Gap of a valence-bond solid of spin 3

An infinite chain repeats the sites A, B, of spins 3, 3. H = Σhᵢ has P(4) + 3P(5) + P(6) on AB and 2P(4) + 3P(5) + 3P(6) on BA, where P(J) projects two neighbours on total spin J. Bound the bulk gap Δ.

All bounds are rounded outwards (lower ones down, upper ones up). The percentage width comes from the printed bounds, as does the percentage after “at least”, which is rounded down.

The ground state Ω has n = 3, 3 spin-½ singlets on AB, BA, which caps J at 3, 3, and is unique by the AKLT argument. With x = Sᵢ·Sᵢ₊₁:
AB: J = 0, 1, 2, 3, 4, 5, 6 has x = −12, −11, −9, −6, −2, 3, 9, so h = (x + 12)(x + 11)(x + 9)(x + 6)(x² − 19x + 93)/340200
BA: J = 0, 1, 2, 3, 4, 5, 6 has x = −12, −11, −9, −6, −2, 3, 9, so h = (x + 12)(x + 11)(x + 9)(x + 6)(13x² − 178x + 582)/1247400

Upper bounds. The single mode ΣuᵢSᵢᶻΩ is orthogonal to Ω. Sᵢᶻ raises a bond's total spin J by at most 1, so the bond costs K|uᵢ − uᵢ₊₁|², with K the product of the top J's probability, the mean squared matrix element and the first penalty. Correlations are ⟨SᵢᶻSⱼᶻ⟩ = (Sᵢ+1)(Sⱼ+1)/3 times −n/(n+2) for each bond between.
bond | J: probability | squared element | K | −n/(n+2)
AB | 0: 1/7, 1: 12/35, 2: 12/35, 3: 6/35 | 3 → 4: 11/7 | 66/245 | −3/5
BA | 0: 1/7, 1: 12/35, 2: 12/35, 3: 6/35 | 3 → 4: 11/7 | 132/245 | −3/5
For uᵢ = (−1)ⁱ a cell has energy 792/245 and squared norm 40, so Δ ≤ 99/1225. Optimizing a plane wave that alters Ω's matrix-product tensors on 1, 2 sites (24, 152 parameters, 0.2 s) gives Δ ≤ 0.0714, 0.0450 at a phase per cell of 0. On 1 site, waves with Sᶻ = 0, 1, 2 give 0.0714, 0.0714, 0.214.

On three sites the penalized spins of the two bonds overlap by 6j symbols. The lowest sectors of h₁ + h₂ with several states in which both bonds can be penalized:
sites | total spin | bond spins | overlaps | least nonzero level
ABA | 1 | 4 × 4 | [[3/14]] | 98E² − 294E + 187 = 0, E = (21 − √67)/14
ABA | 2 | 4,5 × 4,5 | [[1/2,1/7], [1/7,1/42]] | 19208E⁴ − 172872E³ + 543802E² − 675906E + 245025 = 0, E = 0.6021
ABA | 3 | 4,5,6 × 4,5,6 | [[97/154,17√11/154,3√13/154], [17√11/154,3/28,√143/924], [3√13/154,√143/924,1/924]] | 0.2583
ABA | 4 | 4,5,6 × 4,5,6 | [[9/22,13√429/462,√195/66], [13√429/462,23/84,√55/132], [√195/66,√55/132,1/132]] | 0.05475
ABA | 5 | 4,5,6 × 4,5,6 | [[−23/154,2√11/11,3√10/22], [2√11/11,1/2,√110/66], [3√10/22,√110/66,1/33]] | 0.4977
ABA | 6 | 4,5,6 × 4,5,6 | [[−13/22,1/√22,3√6/11], [1/√22,2/3,2√33/33], [3√6/11,2√33/33,1/11]] | 22E⁴ − 286E³ + 1302E² − 2453E + 1596 = 0, E = 1.459
BAB has the same least levels as ABA.
Over all sectors, listed or not, the nonzero levels are at least 0.0547 on ABA and BAB. As H² ≥ Σ(hᵢ + hᵢ₊₁)² − Σhᵢ², and h² is at most its largest weight times h, H² ≥ γH holds with γ, set by AB, equal to 0.0547 + 0.0547 − 3, which is not positive.

Lower bounds. Let εₘ be the least nonzero level of m consecutive terms with open ends. Terms more than 1 apart commute, so their products are ≥ 0, and ‖h‖ ≤ 3. Squaring the block and adding its translates, as Knabe did, then gives Δ ≥ (mεₘ − 3)/(m − 1), which no length below makes positive. More flexibly, a semidefinite program makes Σᵢⱼhᵢhⱼ/(m − |i − j|) − γΣhᵢ/m + Y⊗1 − 1⊗Y ≥ 0 on the block, where Y acts on the excited states of m − 1 terms, within each total spin. Over all translates Y cancels and only distant products are missing, so H² ≥ γH and Δ ≥ γ.
m | largest matrix | εₘ ≥ | its total spin and sites | unknowns in Y | γ | seconds
2 | 7 | 0.0547 | 4, ABA | 6 | fails (≈ −1.8) | 0.08
3 | 33 | 0.0489 | 1, BABA | 180 | fails (≈ −0.19) | 0.5
4 | 189 | 0.0500 | 4, ABABA | 5786 | 0.0252 | 59

What mattered at m = 4. Each version of that inequality is limited by a worst block state (uncertified), whose products at distance 0, 1, … add up to about the best γ, in units of its energy. With Y = 0 it has 18, 32, 32, 18% of its energy on successive terms (averaged over degenerate states), whereas Y forces equal shares, on average over where the block starts.
version | % of its energy in the leading parts of h | products by distance | γ
Y = 0 | AB(4): 48, BA(4): 31, AB(5): 10, BA(5): 10, the rest: 1 | 1.718, −2.409, 0.326, 0.005 | none
no products beyond distance 1 | AB(4): 39, BA(4): 29, AB(5): 17, BA(5): 13, the rest: 2 | 1.899, −2.504 | none
full | AB(4): 56, BA(4): 28, AB(5): 8, BA(5): 7, the rest: 1 | 1.5843, −1.8756, 0.3114, 0.0053 | 0.0252

So 0.0252 ≤ Δ ≤ 0.0450, a width of 44% of the upper bound. The bound from the best explicit u above is too high by at least 79%.